Band bottom of a base-centred orthorhombic array of quantum dots with space group Cmcm

A particle in the infinite continuum has H = −∇²/(4π²) + V. The cell is spanned by perpendicular vectors of lengths 1, 0.8 and 1.25, with the extra translation (1/2, 1/2, 0). With centres in fractional coordinates, V = −0.4 in cubes of side 0.42 (parallel to the axes) centred at (0, 0.35, 1/4) and (0, 0.65, 3/4); and V = 0 elsewhere. Bound its least energy E₀.

Bounds are rounded outwards (lower ones down, upper ones up), and each term in a sum's upper bound is rounded up. Percentage widths come from the printed numbers.

The cubes fill f = 4×0.42³ ≈ 0.296352 of the cell. So ⟨V⟩ ≈ −0.118541, its variance is σ² ≈ 0.0333644, and −0.4 ≤ E₀ ≤ −0.11854. Wave vectors are listed in the reciprocal basis, so exp(2πi G·r) is periodic for integers G = (h, j, l) with h + j even, and |G|² = h² + 1.5625j² + 0.64l². The ground state is periodic, and every wave but the constant has kinetic energy t = |G|² ≥ 0.64. Temple's bound is ⟨V⟩ − σ²/(0.64 − 0.4 − ⟨V⟩) ≥ −0.2116. Capping all those t at 0.64 lowers H to 0.64 + V minus 0.64 times the projector on the constant. So E is a lower bound if 0.64 + V − E is positive, with harmonic mean at least 0.64. At E = −0.18045 that mean is 1/(0.296352/0.42045 + 0.703648/0.82045) ≈ 0.640008.

The Fourier coefficients are V(G) = V f F S, where F is the product of sin x/x at x = π × side × each Cartesian component of G, and S is the mean of exp(−2πi G·r) over the centres. Let w sum |V(G)|² over a set of equivalent G, so that by Parseval the w total σ². Among the first shells, it vanishes for (0, 0, 1), (2, 0, 1) and (0, 0, 3). Off the constant, H ≥ t − 0.4, so by the Schur complement any E below 0.24 with Σ w/(t − 0.4 − E) ≤ ⟨V⟩ − E is a lower bound. Try E = −0.12827, with F and w calculated from unrounded values:

G | count | t | F | S | w | w/(t − 0.27173) ≤
(0, 0, 2) | 2 | 2.56 | 0.406 | −1 | 0.00463685 | 0.002027
(1, 1, 0) | 4 | 2.5625 | 0.444 | −0.588 | 0.00382304 | 0.001669
(1, 1, 1) | 8 | 3.2025 | 0.366 | −0.809 | 0.00984374 | 0.003359
(2, 0, 0) | 2 | 4 | 0.183 | 1 | 0.00093661 | 0.000252
(1, 1, 2) | 8 | 5.1225 | 0.180 | 0.588 | 0.0012615 | 0.000261

The remaining 0.012863, or 39% of σ², has t ≥ 6.25 and adds at most 0.002152. The total, 0.009720, is under ⟨V⟩ − E ≥ 0.009729, so E₀ ≥ −0.12827, which beats −0.18045.

Now keep all waves below t = Λ, and write [g] for a function's matrix in them. Schur's bound subtracts ([V²] − [V]²)/(Λ − 0.4 − E) from [V]. Capping the kinetic energy at Λ replaces [V] by [1/(Λ + V − E)]⁻¹ − Λ + E, since a positive g is at least [1/g]⁻¹. Either way, E is a lower bound if t plus that matrix has no eigenvalue below E.

waves | Λ | Ritz (upper) | Schur | capped | width/(⟨V⟩ − E₀) | time
1 | 0.640 | −0.118 | −0.196 | −0.181 | 816% | 2 ms
17 | 4 | −0.1251 | −0.1294 | −0.1292 | 53% | 3 ms
43 | 8.32 | −0.1257 | −0.1274 | −0.1274 | 22% | 5 ms
157 | 17.6 | −0.12613 | −0.12661 | −0.12661 | 6.2% | 27 ms
399 | 33.3 | −0.12620 | −0.12642 | −0.12642 | 2.9% | 0.2 s
979 | 61.6 | −0.126260 | −0.126338 | −0.126337 | 1.0% | 2.1 s

So −0.126337 ≤ E₀ ≤ −0.126260. The table's percentages take ⟨V⟩ − E₀ as 0.007719. From 157 waves on, the width falls about as Λ^−1.5. The Ritz state has kinetic energy 0.0080, and 34% of its weight in the cubes, which fill 30%.

Second-order perturbation theory has Σw/t ≈ 0.00181127 + 0.00149192 + 0.00307377 + 0.00023415 + 0.00024627, plus at most 0.002059. Its energy, in [−0.12746, −0.12539], isn't placed on either side of E₀ by these bounds.

At other strengths:

V scaled by | ⟨V⟩ | capped, one wave | E₀ from 399 waves
−1 | 0.11854 | 0.07894 | [0.11132, 0.11152]
0.25 | −0.02964 | −0.03310 | [−0.030112, −0.030099]
1 | −0.11854 | −0.18045 | [−0.12642, −0.12620]
4 | −0.47416 | −1.21067 | [−0.6141, −0.6106]